Li²⁺ in a spherical cavity with a Robin wall: local-energy bounds

In atomic units, H = −½∇² − 3/r acts in the 3D continuum region r < 1, with ∂ψ/∂r = −ψ at r = 1. Bound E, the lowest level with ℓ = 0, from both sides. Levels are counted within that sector.

Bounds are rounded outwards (lower ones down, upper ones up). Gaps come from the printed numbers.

Put r = x and write the radial function as f(x). On 0 < x < 1,
  Hf = [−x f″ − 2f′ − 6f]/(2x).
The boundary condition is f′(1) = −f(1). If f > 0 inside, E lies between the extremes of the local energy e = Hf/f (Barta). For e to stay finite, f needs f′(0) = −3f(0) (the cusp).

For f = a₀ + a₁x + a₂x² that means 3a₀ + a₁ = 0 and a₀ + 2a₁ + 3a₂ = 0, so f = 3 − 9x + 5x². It has a zero between 0 and 1/2, since f(1/2) = −1/4, and gives no bound.

Degree 6 allows:
  f = 11 − 33x + 51x² − 51x³ + 35x⁴ − 15x⁵ + 3x⁶,
  f′ = −33 + 102x − 153x² + 140x³ − 75x⁴ + 18x⁵,
  f″ = 102 − 306x + 420x² − 300x³ + 90x⁴,
  2x·Hf = −108x + 306x² − 394x³ + 240x⁴ − 36x⁵ − 18x⁶,
  e = (−54 + 153x − 197x² + 120x³ − 18x⁴ − 9x⁵)/(11 − 33x + 51x² − 51x³ + 35x⁴ − 15x⁵ + 3x⁶).
Expand both polynomials in x^j(1 − x)^(6 − j):
j | numerator | denominator | ratio
0 | −54 | 11 | −4.909
1 | −171 | 33 | −5.182
2 | −242 | 51 | −4.745
3 | −218 | 43 | −5.070
4 | −120 | 23 | −5.217
5 | −32 | 7 | −4.571
6 | −5 | 1 | −5.000
The denominators are positive, so f has no other zero and e is a weighted mean of the ratios. Rows 4 and 5, rounded outwards, prove −5.218 ≤ E ≤ −4.571. Subdivision sharpens that to −5.000 ≤ E ≤ −4.873, with e least at x = 1.

Degree 7 does better:
  f = 56 − 168x + 260x² − 265x³ + 195x⁴ − 101x⁵ + 33x⁶ − 5x⁷,
  f′ = −168 + 520x − 795x² + 780x³ − 505x⁴ + 198x⁵ − 35x⁶,
  f″ = 520 − 1590x + 2340x² − 2020x³ + 990x⁴ − 210x⁵,
  2x·Hf = −552x + 1620x² − 2310x³ + 1860x⁴ − 780x⁵ + 82x⁶ + 30x⁷,
  e = (−276 + 810x − 1155x² + 930x³ − 390x⁴ + 41x⁵ + 15x⁶)/(56 − 168x + 260x² − 265x³ + 195x⁴ − 101x⁵ + 33x⁶ − 5x⁷).
Expand both polynomials in x^j(1 − x)^(7 − j):
j | numerator | denominator | ratio
0 | −276 | 56 | −4.929
1 | −1122 | 224 | −5.009
2 | −2091 | 428 | −4.886
3 | −2355 | 475 | −4.958
4 | −1680 | 335 | −5.015
5 | −745 | 150 | −4.967
6 | −200 | 40 | −5.000
7 | −25 | 5 | −5.000
Rows 4 and 2, rounded outwards, prove −5.015 ≤ E ≤ −4.885. Subdivision sharpens that to −5.000 ≤ E ≤ −4.928, with e least at x = 1.

The next level in the sector is Δ ≈ 7.22 higher. Polynomials fitted to flatten e about a numerical solution's energy, checked exactly, give:
degree | lower | upper | gap/Δ | seconds
4 | −5.7 | −3.8 | 0.26 | 0.006
6 | −4.992 | −4.938 | 0.0075 | 0.009
8 | −4.96631 | −4.96560 | 9.8e-5 | 0.01
10 | −4.9659638 | −4.9659581 | 7.9e-7 | 0.02

At E ≈ −4.966 the eigenfunction's series begins 1 − 3x + 4.66x² − 4.81x³ + 3.76x⁴ − 2.34x⁵, and f/56 begins 1 − 3x + 4.64x² − 4.73x³ + 3.48x⁴ − 1.80x⁵. The printed f of degree 7 has ⟨r⟩ ≈ 0.5072, against 0.5083 for the eigenfunction (both uncertified). Its bounds are 0.010 Δ apart, while its mean energy is only 5.1e-6 Δ above E (from unrounded values).

Local-energy bounds on the same level as the outer wall moves:
outer wall's r | lower | upper
0.7 | −5.9370 | −5.9369
0.9 | −5.1867 | −5.1866
1 | −4.9660 | −4.9659
1.3 | −4.6317 | −4.6316
Enlarging the cavity from 0.7 to 0.9 raises the level, which couldn't happen with ψ = 0 on that wall.